Positive kernels for the spin-½ chain with Ising couplings (1/r)(3/4)^(r − 1) and short-range XX bonds

Each site n ∈ ℤ has a spin Sₙ of length ½ (ħ = 1), and

H = Σₙ Σᵣ J(r) SᶻₙSᶻₙ₊ᵣ + Σₙ [0.5 (SˣₙSˣₙ₊₁ + SʸₙSʸₙ₊₁)],

with J(r) = (1/r)(3/4)^(r − 1) for every r ≥ 1. Bound the ground-state energy per site, e, with no cut-off on the range.

Bounds are rounded outwards (lower ones down, upper ones up), and each term of a lower bound, such as the self-energy, is rounded down. Gaps and percentages come from the printed numbers.

For a block of ℓ adjacent spins with total spin T, let Q(ℓ) = (Tᶻ)² ≥ 0. Summed over positions, it holds each pair at distance r < ℓ with weight 2(ℓ − r), and each (Sᶻₙ)² with weight ℓ. Since J = 1, 3/8, 3/16, 27/256, 81/1280, 81/2048, … is convex, the numbers a(ℓ) = [J(ℓ − 1) − 2J(ℓ) + J(ℓ + 1)]/2 are positive: a(4) = 51/2560, a(5) ≈ 0.00923, a(6) ≈ 0.00480, a(7) ≈ 0.00269, …. Per site, the sum of a(ℓ)Q(ℓ) over ℓ ≥ 4 is ½G(0) (Sᶻₙ)² + Σᵣ G(r) SᶻₙSᶻₙ₊ᵣ, where G equals J for r ≥ 3 and continues inwards along a straight line, G(2) = 69/256, G(1) = 45/128 and G(0) = 111/256. G is called a positive kernel because this operator is nonnegative. Odd blocks have half-integer spin and Q ≥ 1/4, so it is even at least (1/4)[a(5) + a(7) + …] ≥ 0.0034.

Taking that operator out of H leaves J − G = 83/128 at r = 1 and 27/256 at r = 2, the short-range terms, and the self-energy −(111/512) (Sᶻₙ)² = −111/2048. Apart from that constant, this is the sum of the translates of

K = (83/256) (Sᶻ₁Sᶻ₂ + Sᶻ₂Sᶻ₃) + (27/256) Sᶻ₁Sᶻ₃ + (1/4) (Sˣ₁Sˣ₂ + Sʸ₁Sʸ₂ + Sˣ₂Sˣ₃ + Sʸ₂Sʸ₃),

and so at least K's lowest level per site. The sectors of K begin at −0.2661 for total Sᶻ = ±½ (3 states) and 193/1024 ≈ 0.188 for ±3/2 (1). So e ≥ −0.2661 − 0.0542 + 0.0034 = −0.3169.

A matrix-product state of bond dimension 24, with blocks of over 49 spins bounded piecewise by Cauchy–Schwarz, gives e ≤ −0.2804. It has ⟨Q(4)⟩ = 0.23, ⟨Q(5)⟩ = 0.28, ⟨Q(6)⟩ = 0.25, ⟨Q(7)⟩ = 0.29 and ⟨Q(12)⟩ = 0.28. Its Σ a(ℓ)[⟨Q(ℓ)⟩ − min Q(ℓ)] over 4 ≤ ℓ ≤ 49 is 0.0070, which is 19% of the gap from −0.2804 down to −0.3169.

Using only blocks with ℓ ≥ 6 gives G(0), …, G(4) ≈ 0.1819, 0.1582, 0.1345, 0.1107, 0.0870, so J − G ≈ 0.8418, 0.2405, 0.0768, 0.0185. Sharing each remaining term unevenly among its copies on five spins gives

K = 0.1 Sᶻ₁Sᶻ₂ + 0.3209 Sᶻ₂Sᶻ₃ + 0.3209 Sᶻ₃Sᶻ₄ + 0.1 Sᶻ₄Sᶻ₅ + 0.05 Sᶻ₁Sᶻ₃ + 0.1405 Sᶻ₂Sᶻ₄ + 0.05 Sᶻ₃Sᶻ₅ + 0.0384 Sᶻ₁Sᶻ₄ + 0.0384 Sᶻ₂Sᶻ₅ + 0.0185 Sᶻ₁Sᶻ₅ + 0.1 (Sˣ₁Sˣ₂ + Sʸ₁Sʸ₂) + 0.15 (Sˣ₂Sˣ₃ + Sʸ₂Sʸ₃) + 0.15 (Sˣ₃Sˣ₄ + Sʸ₃Sʸ₄) + 0.1 (Sˣ₄Sˣ₅ + Sʸ₄Sʸ₅).

The sectors of K begin at −0.27485 for total Sᶻ = ±½, −0.155 for ±3/2 and 0.2944 for ±5/2. So e ≥ −0.2749 − 0.0228 (self-energy) + 0.0010 (odd blocks) − 0.0001 (rounding of the couplings) = −0.2968.

Below, couplings that fit in a cluster are bounded by minimizing over density matrices with equal left and right marginals. The longer ones are each set to their least value, −0.25 J(r), or absorbed in a kernel that equals J at those distances. It is the straight line, or an optimized one that may hold any squares of weighted sums of 25 adjacent spins and reweight the odd blocks. A gap is the distance to −0.2804 as a fraction of |e| ≈ 0.2804.

spins | ΣJ beyond the cluster | bond by bond | gap | straight line | gap | optimized | gap | its time
3 | 0.47 | −0.423 | 51% | −0.3169 | 13% | −0.316 | 13% | 0.1 s
4 | 0.29 | −0.405 | 44% | −0.3169 | 13% | −0.316 | 13% | 0.2 s
5 | 0.18 | −0.338 | 21% | −0.2965 | 5.7% | −0.2961 | 5.6% | 0.2 s
6 | 0.12 | −0.332 | 18% | −0.2965 | 5.7% | −0.2961 | 5.6% | 0.3 s
7 | 0.078 | −0.308 | 9.8% | −0.2894 | 3.2% | −0.2892 | 3.1% | 0.5 s
8 | 0.052 | −0.305 | 8.8% | −0.2894 | 3.2% | −0.2892 | 3.1% | 4 s

Altogether −0.2892 ≤ e ≤ −0.2804. The lower bound comes from the table's optimized entry for seven spins, by a separate certificate that is not printed. On eight spins the optimized kernel leaves a gap of 0.0088, 2.8 times smaller than the 0.0246 from bounding far bonds one by one. The kernels there, and the uncertified means of SᶻₙSᶻₙ₊ᵣ, are:

r | J | straight-line G | optimized G | mean with the optimized G | in the trial state
0 | – | 0.061 | 0.073 | – | –
1 | 1.0 | 0.056 | 0.069 | −0.154 | −0.153
2 | 0.38 | 0.050 | 0.065 | 0.067 | 0.067
3 | 0.19 | 0.044 | 0.058 | −0.065 | −0.060
4 | 0.11 | 0.039 | 0.050 | 0.055 | 0.047
5 | 0.063 | 0.033 | 0.041 | −0.065 | −0.044
6 | 0.040 | 0.028 | 0.032 | 0.067 | 0.039
7 | 0.025 | 0.022 | 0.024 | −0.154 | −0.037